Bounds on the charge gap of the heptatrienyl radical in the Hubbard model

The molecule is C₇H₉, with the SMILES [CH2]C=CC=CC=C. Its seven carbons, numbered in that order, have one π orbital each, and the six bonds are 1–2–…–7. The Hamiltonian is H = −t Σ hᵢⱼ + U Σ nᵢ↑nᵢ↓, where hᵢⱼ = Σσ (c†ᵢσ cⱼσ + h.c.) hops along a bond. Here t = 1 and U = 2, so energies are in units of t.

E(N) is the lowest energy of this finite lattice model with N π electrons and any spin. We bound Δ = E(8) + E(6) − 2E(7), the model's ionization energy less its electron affinity.

Bounds are rounded outwards (lower ones down, upper ones up). Differences and percentages come from the printed numbers.

The Hückel levels are ±1.8478, ±1.4142, ±0.7654 and 0, so seven free electrons leave an open shell, with one in the orbital at 0. Atom by atom, the frontier orbital is (0.50, 0, −0.50, 0, 0.50, 0, −0.50) at 0. The graph is bipartite, so particle–hole symmetry gives E(8) = E(6) + 2.

energy | N = 6 | N = 7 | N = 8 | second difference
free electrons | −8.0548 | −8.0548 | −8.0548 | 0.0000
least interaction energy | 0 | 0 | 2 | 2
best determinant found (upper bounds) | −5.456 | −4.819 | −3.456 | 0.726
Lanczos vector (upper bounds) | −5.956 | −5.267 | −3.956 | 0.622

The Lanczos vectors have spins 0, 1/2 and 0. To prove Δ > 0, lower bounds on E(6) and E(8) must add up to more than 2×(−5.267) = −10.534. For each N we minimize ⟨H⟩ over moments for which ⟨A†B⟩ is a positive semidefinite matrix and ⟨A†(Σnᵢ − N)⟩ = 0, averaging over the symmetry (1↔7, 2↔6, 3↔5), and verify the dual solution in interval arithmetic. For N = 7 every multiplet has a member with total Sᶻ = ½, so that is fixed too. Rung 0 draws A and B from 1, cᵢσ, nᵢ, nᵢ↑nᵢ↓, cᵢ↑cᵢ↓ and the spins Sᵢ, and each later rung adds a family, all together with adjoints, spin-rotated images and i ↔ j.

rung | added | most moments | seconds | E(6) ≥ | E(7) ≥ | E(8) ≥ | Δ ≥ | Δ ≤
0 | – | 101 | 0.2 | −8.055 | −8.055 | −6.055 | −3.576 | 6.198
1 | nᵢ↓cᵢ↑ on the 7 atoms | 134 | 0.2 | −6.271 | −5.518 | −4.271 | −0.008 | 1.124
2 | Sᶻᵢcⱼ↑ + S⁻ᵢcⱼ↓ on the 6 bonds | 230 | 0.3 | −6.081 | −5.365 | −4.081 | 0.372 | 0.818
3 | Sᶻᵢcₖ↑ + S⁻ᵢcₖ↓ on the 5 pairs i, k two bonds apart | 350 | 0.8 | −6.029 | −5.330 | −4.029 | 0.476 | 0.748
4 | c†ⱼ↓cᵢ↑cᵢ↓ on the 6 bonds | 518 | 1.6 | −6.018 | −5.324 | −4.018 | 0.498 | 0.736
5 | nᵢcⱼ↑ on the 6 bonds | 720 | 3.9 | −5.977 | −5.293 | −3.977 | 0.580 | 0.674
6 | c†c and cc on all 21 pairs (the D, Q and G conditions) | 1035 | 8.7 | −5.972 | −5.286 | −3.972 | 0.590 | 0.660
7 | the spin-½ parts of c†cc, one factor per atom, on the 5 connected triples | 1576 | 27 | −5.962 | −5.276 | −3.962 | 0.610 | 0.640

Rung 2 is the first to prove Δ > 0. By the last, seven electrons are favoured over both 6 and 8 for every chemical potential between −5.267 + 5.962 = 0.695 and −3.962 + 5.267 = 1.305. Rung 5 shows that the determinants' 0.726 is too high. The last brackets on the three energies are 0.006, 0.009 and 0.006 wide, which makes that on Δ 0.030 wide, or 4.8% of the trial states' |Δ|.

Rung 7 gives these bounds when it is told less about the sector.

rung 7 with | E(6) ≥ | E(7) ≥ | E(8) ≥ | Δ ≥ | Δ ≤
no condition on Sᶻ | −5.962 | −5.290 | −3.962 | 0.610 | 0.668
only ⟨Σnᵢ⟩ = N | −5.962 | −5.290 | −3.962 | 0.610 | 0.668

These are some of the last rung's uncertified moments, with the symmetry-averaged trial states' in brackets.

moment | N = 6 | N = 7 | N = 8
⟨n₁⟩ | 0.838 (0.838) | 1.000 (1.000) | 1.162 (1.162)
⟨n₂⟩ | 0.924 (0.926) | 1.000 (1.000) | 1.076 (1.074)
⟨n₃⟩ | 0.785 (0.783) | 1.000 (1.000) | 1.215 (1.217)
⟨n₄⟩ | 0.906 (0.907) | 1.000 (1.000) | 1.094 (1.093)
Σ⟨nᵢ↑nᵢ↓⟩ | 0.802 (0.809) | 1.088 (1.098) | 1.802 (1.809)

For other values of U rung 7 gives:

U | E(6) | E(7) | E(8) | Δ ≥ | trial Δ | Δ ≤
1 | [−6.880, −6.879] | [−6.514, −6.512] | [−5.880, −5.879] | 0.264 | 0.266 | 0.270
4 | [−4.732, −4.705] | [−3.612, −3.583] | [−0.732, −0.705] | 1.702 | 1.756 | 1.814
8 | [−3.571, −3.518] | [−2.082, −2.048] | [4.429, 4.482] | 4.954 | 5.060 | 5.128
16 | [−2.769, −2.728] | [−1.092, −1.067] | [13.231, 13.272] | 12.596 | 12.678 | 12.728